Squares of differential operators for a quartic dispersion

(a) On the line, with p = −i d/dx, let H = p⁴ + 6x⁴ + x². Enclose E₀, the infimum of ⟨H⟩.
(b) As in (a), with H = p⁴ + 6x⁴ + 3x².

Bounds are rounded outwards (lower ones down, upper ones up). Gaps and percentages come from the rounded numbers as printed.

(a) H is real, so take ψ real. Products are reduced by parts: ∫fψψ′ = −½∫f′ψ², ∫fψ′ψ″ = −½∫f′ψ′² and ∫fψψ″ = ∫(½f″ψ² − fψ′²).

The squares
  ‖ψ″ + ψ‖² = ⟨p⁴ − 2p² + 1⟩
  6‖x²ψ − (7/24)ψ‖² = ⟨6x⁴ − (7/2)x² + 49/96⟩
  2‖ψ′ + (3/2)xψ‖² = ⟨2p² + (9/2)x² − 3⟩
add up to ⟨H − 143/96⟩, so E₀ ≥ 143/96 > 1.48.

Mixing xψ′ into the squares does better:
  ‖ψ″ + (61/25)x²ψ + (11/5)xψ′ + (29/25)ψ‖² = ⟨p⁴ − (1/25)px²p − (113/25)p² + (3721/625)x⁴ − (6527/625)x² + 2296/625⟩
  (29/625)‖x²ψ + (20/29)xψ′ − (19/29)ψ‖² = ⟨(16/725)px²p + (29/625)x⁴ − (98/625)x² + 741/18125⟩
  (13/725)‖xψ′ − (8/13)ψ‖² = ⟨(13/725)px²p + 168/9425⟩
  (113/25)‖ψ′ + (181/113)xψ‖² = ⟨(113/25)p² + (32761/2825)x² − 181/25⟩
  (9/2825)‖xψ‖² = ⟨(9/2825)x²⟩
These add up to ⟨H − 228/65⟩, so E₀ ≥ 228/65 > 3.50.

The state e^(−3x²/4) has ⟨p⁴⟩ = 27/16, ⟨x⁴⟩ = 1/3 and ⟨x²⟩ = 1/3, so E₀ ≤ 27/16 + 2 + 1/3 = 193/48 < 4.03.

The state (1 − x²/5)e^(−x²/2) has ⟨p⁴⟩ = 537/332, ⟨x⁴⟩ = 105/332 and ⟨x²⟩ = 55/166, so E₀ ≤ 537/332 + 315/166 + 55/166 = 1277/332 < 3.85.

So 3.50 ≤ E₀ ≤ 3.85, a gap of 9.4% of the height above the least value of H's Weyl symbol (3.74). Numerically (uncertified) E₀ ≈ 3.741. On the same scale the lower bounds 1.48 and 3.50 miss it by 60% and 6.4%, and the upper bounds 4.03 and 3.85 by 7.7% and 2.9%.

(b) The squares
  ‖ψ″ + ψ‖² = ⟨p⁴ − 2p² + 1⟩
  6‖x²ψ − (2/9)ψ‖² = ⟨6x⁴ − (8/3)x² + 8/27⟩
  2‖ψ′ + (5/3)xψ‖² = ⟨2p² + (50/9)x² − 10/3⟩
  (1/9)‖xψ‖² = ⟨(1/9)x²⟩
add up to ⟨H − 55/27⟩, so E₀ ≥ 55/27 > 2.03.

Mixing xψ′ into the squares does better:
  ‖ψ″ + (61/25)x²ψ + (11/5)xψ′ + (31/25)ψ‖² = ⟨p⁴ − (1/25)px²p − (117/25)p² + (3721/625)x⁴ − (6283/625)x² + 2306/625⟩
  (29/625)‖x²ψ + (20/29)xψ′ − (16/29)ψ‖² = ⟨(16/725)px²p + (29/625)x⁴ − (92/625)x² + 576/18125⟩
  (13/725)‖xψ′ + (7/13)ψ‖² = ⟨(13/725)px²p − 42/9425⟩
  (117/25)‖ψ′ + (196/117)xψ‖² = ⟨(117/25)p² + (38416/2925)x² − 196/25⟩
  (194/2925)‖xψ‖² = ⟨(194/2925)x²⟩
These add up to ⟨H − 268/65⟩, so E₀ ≥ 268/65 > 4.12.

The state e^(−3x²/4) has ⟨p⁴⟩ = 27/16, ⟨x⁴⟩ = 1/3 and ⟨x²⟩ = 1/3, so E₀ ≤ 27/16 + 2 + 1 = 75/16 < 4.69.

The state (1 − x²/5)e^(−3x²/5) has ⟨p⁴⟩ = 423/205, ⟨x⁴⟩ = 1475/5904 and ⟨x²⟩ = 145/492, so E₀ ≤ 423/205 + 1475/984 + 145/164 = 21877/4920 < 4.45.

So 4.12 ≤ E₀ ≤ 4.45, a gap of 7.6% of the height above the least value of H's Weyl symbol (4.36). Numerically (uncertified) E₀ ≈ 4.360. On the same scale the lower bounds 2.03 and 4.12 miss it by 53% and 5.5%, and the upper bounds 4.69 and 4.45 by 7.6% and 2.1%.